Dicke model of 4 qubits with a diamagnetic term and a direct dipole coupling

N = 4 qubits with Pauli matrices X, Y, Z couple to an untruncated mode through q = a + a† and y = ΣXᵢ/√N. In units of a's quantum,
H = a†a + 2ΣZᵢ + 0.1q² + 0.6qy + 0.5y².
Enclose the ground energy E over all spin sectors, and ⟨q²⟩.

Bounds and percentage ranges are rounded outwards (lower ends down, upper ends up), and product states' energies are rounded up. Gaps and percentage errors come from the printed numbers.

With |A|² = A†A, a†a = |a − a†|²/4 + q²/4 − 1/2, so the commuting coordinates x = (q, y) have the potential xᵀKx/4, with K = [1.4, 1.2; 1.2, 2]. The qubits' splitting is Δ = 4. If their total spin were an oscillator (Holstein–Primakoff), the squared frequencies would be the eigenvalues of diag(1, 4)(K + diag(0, 4)), so z² − 25.4z + 27.84 = 0 and z ≈ 1.15, 24.3. The unrounded roots estimate E as (Σ√z − 5)/2 − 8 ≈ −7.50197. A product state with ⟨X⟩ = 0, and each mode in its best Gaussian state, gives E ≤ −7.40839. Ritz's method on 405 permutation-symmetric states about it gives E ≤ −7.49578, a gain of C ≈ 0.0874.

From below, subtract |A|²/4 for one operator A on each mode and each qubit, as if the ground state were a Gaussian in x.
For a: A = (a − a†) + 1.109q + 0.208y. Its commutator leaves (1.109 − 1)/2 = 0.0545.
For a qubit: A = −icY + 1.894(X − y/√4) + (0.412q + 2.354y)/√4. Its own X has the weight 1.894 + (2.354 − 1.894)/4 = 2.009, so c = 4/2.009 ≈ 1.99104 makes the commutator supply 2Z. In the sum over the group, Σ(X − y/√N)² = N − y² and its cross terms cancel, so the group costs 4(c² + 1.894²)/4 ≤ 7.55148.
Let W's rows be the linear forms in x that end each A. What is left of K is
K + diag(0, 1.894²) − WᵀW = [0.000375, −0.00052; −0.00052, 0.002656].
That is positive semidefinite, with the nonzero pivots 3.8e-4, 0.0019, so E ≥ 0.0545 − 7.55148 = −7.49698.

With more digits, and with parts of W left out:
restriction | lower bound | gap/C | time
no x in the mode's A (adiabatic) | −8.042 | 6.2 | 10 ms
W diagonal | −8.047 | 6.3 | 10 ms
no q in the qubits' A | −7.676 | 2.1 | 10 ms
no y in the mode's A | −7.508 | 0.14 | 10 ms
no restriction | −7.49627 | 0.0056 | 10 ms
The oscillator estimate is too low by 6.5% to 7.1% of C.

Re-optimized squares give H + 0.05q² ≥ −7.45154 and H − 0.05q² ≥ −7.54511. Subtracting E ≤ −7.49578 and dividing shows 0.8848 ≤ ⟨q²⟩ ≤ 0.9866 in the ground state, where a's vacuum has 1.

With one thing changed, and C taken afresh in each row:
change | product state's energy (⟨X⟩ = 0) | oscillator estimate | E | gap/C
mode–qubit couplings × 0.25 | −7.40839 | −7.46146 | [−7.45285, −7.45269] | 0.0036
× 0.5 | −7.40839 | −7.46924 | [−7.46117, −7.46097] | 0.0038
× 0.75 | −7.40839 | −7.48255 | [−7.47543, −7.47513] | 0.0045
× 1.5 | −7.4083 | −7.5638 | [−7.5630, −7.5614] | 0.010
× 2 | −7.4083 | −7.6760 | [−7.6860, −7.6791] | 0.025
each N × 4 | −31.40839 | −31.50197 | [−31.50063, −31.50049] | 0.0015
each N × 20 | −159.408392 | −159.501970 | [−159.501707, −159.501678] | 3.1e-4